Electron capture from hydrogen (n = 2) into Ne⁹⁺ (n = 13)

An electron in ℝ³ has H = −½Δ − 10/r_A − 1/r_B in atomic units, with A and B fixed R apart. In ξ = (r_A+r_B)/R and η = (r_B−r_A)/R, the level 13oσ of NeH¹⁰⁺ has axial angular momentum m = 0, one node in ξ and 11 nodes in η, and 14qσ has one more in η (the names are those of the united atom). How close do their energies E come for 35 ≤ R ≤ 55?

Bounds are rounded outwards (lower ones down, upper ones up). Percentages and the tables' bounds on the gap come from the printed numbers.

A's n = 13 parabolic state with n₁ = 1, n₂ = 11 has E ≈ −50/169 − 1/R − 39/(2R²) − 9126/(25R³), and B's n = 2 state with n₂ = 0 has E ≈ −1/8 − 10/R + 30/R² − 60/R³. To order 1/R these uncertified curves meet at 9/(231/1352) = 52.7, and with all their terms at 45.4. Their combinations have 11 + 0 = 11 or 12 nodes in η.

With E = −2p²/R², 2r_Ar_B(H−E) is the sum of X = −∂(ξ²−1)∂ + p²(ξ²−1) − 11Rξ on ξ > 1 and Y = −∂(1−η²)∂ + p²(1−η²) − 9Rη on |η| < 1. Both levels use X's second eigenvalue α, with Y's twelfth or 13th β. Those never coincide, so 13oσ and 14qσ can't cross. As α + β grows with p and vanishes at a level, the level is above a trial energy exactly when α + β > 0 there. On Laguerre and Legendre series, X and Y are diagonal plus a sum of squares. Dropping the squares beyond a cut gives exact floors under α and β, and zeroing the coefficients beyond it gives ceilings.
At R = 44.98 and p = 18.4, 13oσ has α ≤ −426.2 and β ≤ 426.1, so α + β ≤ −0.1, and 14qσ has α ≥ −426.21 and β ≥ 426.37, so α + β ≥ 0.16. In Y, 338.6(1−η²) − 404.8η crests at η = −0.60 with the value 459.6, 33.6 above 13oσ's β ≈ 426.0, so the electron has to tunnel from B to A.

At 44.98, cuts at N Laguerre and L Legendre terms give:
N | L | 13oσ | 14qσ | apart by at least | time
4 | 26 | [−0.446, −0.334] | [−0.418, −0.317] | overlap | 10 ms
4 | 29 | [−0.345, −0.334] | [−0.343, −0.330] | overlap | 20 ms
5 | 32 | [−0.33560, −0.33484] | [−0.33472, −0.33425] | 0.00012 | 20 ms
5 | 35 | [−0.33506, −0.33493] | [−0.33451, −0.33437] | 0.00042 | 20 ms
6 | 35 | [−0.334955, −0.334945] | [−0.334396, −0.334386] | 0.000549 | 20 ms
7 | 38 | [−0.334947, −0.334946] | [−0.334389, −0.334388] | 0.000557 | 20 ms

From 35 to 55 the two trade places. The last column has each one's probability (uncertified) of being on B's side of the crest in Y's potential.
R | 13oσ | 14qσ | gap ≤ | on B
35 | [−0.392, −0.391] | [−0.359, −0.358] | 0.034 | 0.93, 0.10
44.5 | [−0.3369, −0.3368] | [−0.3354, −0.3353] | 0.0016 | 0.95, 0.05
44.85 | [−0.33540, −0.33539] | [−0.33472, −0.33471] | 0.00069 | 0.75, 0.25
44.98 | [−0.3349468, −0.3349467] | [−0.3343883, −0.3343882] | 0.000559 | 0.47, 0.53
45.1 | [−0.33464, −0.33463] | [−0.33399, −0.33398] | 0.00066 | 0.21, 0.79
45.4 | [−0.3341, −0.3340] | [−0.3328, −0.3327] | 0.0014 | 0.03, 0.97
55 | [−0.324, −0.323] | [−0.298, −0.297] | 0.027 | <0.01, >0.99

A table says nothing between its rows, but the product RE falls as R grows, by the virial theorem. So on a stretch [x, y] the gap is at least (y × 14qσ's floor at y − x × 13oσ's ceiling at x)/y. For instance,
on [51.1, 55], (51.1×0.327 − 55×0.298)/55 ≥ 0.00581;
on [48.7, 51.1], (48.7×0.329 − 51.1×0.311)/51.1 ≥ 0.00254;
on [47.3, 48.7], (47.3×0.331 − 48.7×0.32)/48.7 ≥ 0.00148;
on [44.986, 45.032], (44.986×0.33492 − 45.032×0.33423)/45.032 ≥ 0.000347;
on [44.94, 44.986], (44.94×0.33507 − 44.986×0.33438)/44.986 ≥ 0.000347;
on [44.888, 44.94], (44.888×0.33525 − 44.94×0.33451)/44.94 ≥ 0.000352;
on [35.5, 39.4], (35.5×0.387 − 39.4×0.346)/39.4 ≥ 0.00269;
on [35, 35.5], (35×0.391 − 35.5×0.358)/35.5 ≥ 0.0274.
24 stretches prove a gap of at least 0.000300, 42 stretches (1.0 s) prove 0.000510, and 84 stretches (2.0 s) prove 0.000550. So the least gap is in [0.000550, 0.000559], which fixes it to 1.6%; its top end is 0.45% of hydrogen's n = 2 binding energy.

The slopes of the two series differ by 9/R² − 99/R³ − 915/R⁴ = 0.00313 at R = 45.0. With that, Landau–Zener theory (no bound) gives even odds of capture in one passage at the radial speed π(0.000559)²/(2 ln 2 × 0.00313) = 0.00023.